Ising chain, with J₁, J₂, J₄, K, L and h

An infinite chain has spins σ = ±1. The energy is the sum over i of w = J₁σᵢ₋₁σᵢ + J₂σᵢ₋₂σᵢ + J₄σᵢ₋₄σᵢ + Kσᵢ₋₂σᵢ₋₁σᵢ + Lσᵢ₋₄σᵢ₋₂σᵢ − hσᵢ. Bound the least energy per site, E₀, over all sequences, for (J₁, J₂, J₄, K, L, h) = (−2, 4, 1, 3, −1, 1) and (1, 1, −1, −2, 2, 1).

A sequence is a walk v → v′ on 16 states, the last four symbols, and w(x) is the cost of appending x. For any function u, u(v′) − u(v) telescopes, so E₀ ≥ min [w + u(v′) − u(v)] over all steps. Any cycle's mean cost is an upper bound, and the best u reaches the minimum mean cycle.

For (−2, 4, 1, 3, −1, 1), no step is cheaper than appending + to −+−+, so E₀ ≥ −2 − 4 − 1 − 3 − 1 − 1 = −12. Howard's policy iteration chooses one step p from each state, at first the cheapest. It keeps the best cycle, reroutes the states that miss it, and solves u(v) = w − (cycle mean) + u(v′) along p. The next round takes the steps of least w + u(v′). The table gives each round's p, after rerouting, and its u.

v | w(+) | w(−) | p₁ | u₁ | p₂ | u₂
++++ | 4 | −4 | − | 2 | − | 2
+++− | 2 | −2 | − | 2 | − | 2
++−+ | −8 | 8 | + | −2 | + | −2
++−− | 2 | −2 | − | 0 | − | 0
+−++ | 4 | −4 | − | 2 | − | 2
+−+− | 2 | −2 | − | 2 | + | 0
+−−+ | −8 | 8 | + | −2 | + | −2
+−−− | 2 | −2 | − | −2 | − | −2
−+++ | 4 | −4 | − | 2 | − | 2
−++− | 2 | −2 | − | 2 | − | 2
−+−+ | −12 | 12 | + | −6 | + | −6
−+−− | −2 | 2 | + | 0 | + | 0
−−++ | 4 | −4 | − | 2 | − | 2
−−+− | 2 | −2 | − | 2 | + | 0
−−−+ | −12 | 12 | + | −6 | + | −6
−−−− | −2 | 2 | + | −4 | + | −4

Gaps are relative to the full range of the energy per site, from the minimum to the maximum mean cycle, 11.
Round 1: repeating (−−++−−) gives E₀ ≤ −4. A worst step, +−+− → −+−+, gives E₀ ≥ 2 − 6 − 2 = −6, a gap of 18%.
Round 2: repeating (−−++−−) gives E₀ ≤ −4. Take u = u₂. Then no excess Δ = w + u(v′) − u(v) + 4 is negative:

v | u | Δ(+) | Δ(−)
++++ | 2 | 8 | 0
+++− | 2 | 2 | 0
++−+ | −2 | 0 | 14
++−− | 0 | 4 | 0
+−++ | 2 | 8 | 0
+−+− | 0 | 0 | 2
+−−+ | −2 | 0 | 14
+−−− | −2 | 2 | 0
−+++ | 2 | 8 | 0
−++− | 2 | 2 | 0
−+−+ | −6 | 0 | 22
−+−− | 0 | 0 | 4
−−++ | 2 | 8 | 0
−−+− | 0 | 0 | 2
−−−+ | −6 | 0 | 22
−−−− | −4 | 0 | 6

Δ vanishes along −−−− → −−−+ → −−++ → −++− → ++−− → +−−− → −−−−, which repeats (++−−−−), so E₀ = (J₁ − J₂ − J₄ − K + 3L + h)/3 = −4. No other cycle ties. A cheapest fault, …(++−−−−) ++−++−−−− (++−−−−)…, pays 2 on −++− → ++−+. Now vary K alone. As E₀ is concave, certificates at the crossings and limits (not shown) prove the whole table.

a ground state | E₀ | range
(+−−) | (3K − 5)/3 | K ≤ −4/3
(++−−) | −3 | −4/3 ≤ K ≤ 0
(++−−−−) | (−9 − K)/3 | 0 ≤ K ≤ 4
(++−) | (−1 − 3K)/3 | K ≥ 4

For (1, 1, −1, −2, 2, 1), no step is cheaper than appending + to ++−−, so E₀ ≥ −1 − 1 − 1 − 2 − 2 − 1 = −8.

v | w(+) | w(−) | p₁ | u₁ | p₂ | u₂ | p₃ | u₃ | p₄ | u₄
++++ | 0 | 0 | + | 0 | − | −3 | − | 0 | − | 0
+++− | 2 | −2 | − | −16 | − | −4 | − | −8/3 | − | −8/3
++−+ | −2 | 2 | + | −4 | − | 3 | + | 8/3 | + | 8/3
++−− | −8 | 8 | + | −14 | − | −3 | + | −10/3 | + | −10/3
+−++ | 0 | 0 | + | −2 | − | −1 | − | 2 | − | 2
+−+− | 2 | −2 | − | −10 | + | 0 | − | 10/3 | − | 10/3
+−−+ | −2 | 2 | + | −6 | − | 1 | + | 2 | + | 2
+−−− | −8 | 8 | + | −26 | + | −12 | + | −4/3 | + | −2
−+++ | −2 | 2 | + | −2 | − | −1 | + | 2/3 | + | 2/3
−++− | 0 | 0 | + | −4 | − | −2 | − | −2/3 | − | −2/3
−+−+ | 4 | −4 | − | −14 | − | −3 | − | 2 | − | 2
−+−− | −2 | 2 | + | −8 | − | −9 | + | 8/3 | + | 8/3
−−++ | −2 | 2 | + | −4 | + | −2 | + | 4/3 | + | 4/3
−−+− | 0 | 0 | + | −14 | + | −2 | − | 16/3 | + | 14/3
−−−+ | 4 | −4 | − | −18 | − | −5 | − | 4 | − | 10/3
−−−− | −2 | 2 | + | −20 | + | −6 | + | 14/3 | + | 4

Gaps are relative to the full range, 6.
Round 1: repeating (+) gives E₀ ≤ 0. A worst step, ++++ → +++−, gives E₀ ≥ −16, a gap of 267%.
Round 2: repeating (+−) gives E₀ ≤ −1. The worst step, +−+− → −+−−, gives E₀ ≥ −2 − 9 = −11, a gap of 167%.
Round 3: repeating (−−++++) gives E₀ ≤ −8/3. The worst step, −−+− → −+−+, gives E₀ ≥ 2 − 16/3 = −10/3, a gap of 11%.
Round 4: repeating (−−++++) gives E₀ ≤ −8/3. Take u = u₄. Then no excess Δ = w + u(v′) − u(v) + 8/3 is negative:

v | u | Δ(+) | Δ(−)
++++ | 0 | 8/3 | 0
+++− | −8/3 | 10 | 0
++−+ | 8/3 | 0 | 16/3
++−− | −10/3 | 0 | 12
+−++ | 2 | 4/3 | 0
+−+− | 10/3 | 10/3 | 0
+−−+ | 2 | 0 | 22/3
+−−− | −2 | 0 | 50/3
−+++ | 2/3 | 0 | 4/3
−++− | −2/3 | 6 | 0
−+−+ | 2 | 20/3 | 0
−+−− | 8/3 | 0 | 0
−−++ | 4/3 | 0 | 8/3
−−+− | 14/3 | 0 | 2/3
−−−+ | 10/3 | 14/3 | 0
−−−− | 4 | 0 | 14/3

Δ vanishes along ++−− → +−−+ → −−++ → −+++ → ++++ → +++− → ++−−, which repeats (++++−−), so E₀ = (J₁ − J₂ − J₄ + K − 3L − h)/3 = −8/3. The only other such cycle, (+−+−−−), shares no state with it, so there is no residual entropy. Now vary L alone.

a ground state | E₀ | range
(+) | L − 2 | L ≤ 0
(++−−) | −2 | 0 ≤ L ≤ 1
(+−−−) | (−3 − L)/2 | 1 ≤ L ≤ 5/3
(++++−−) | (−2 − 3L)/3 | L ≥ 5/3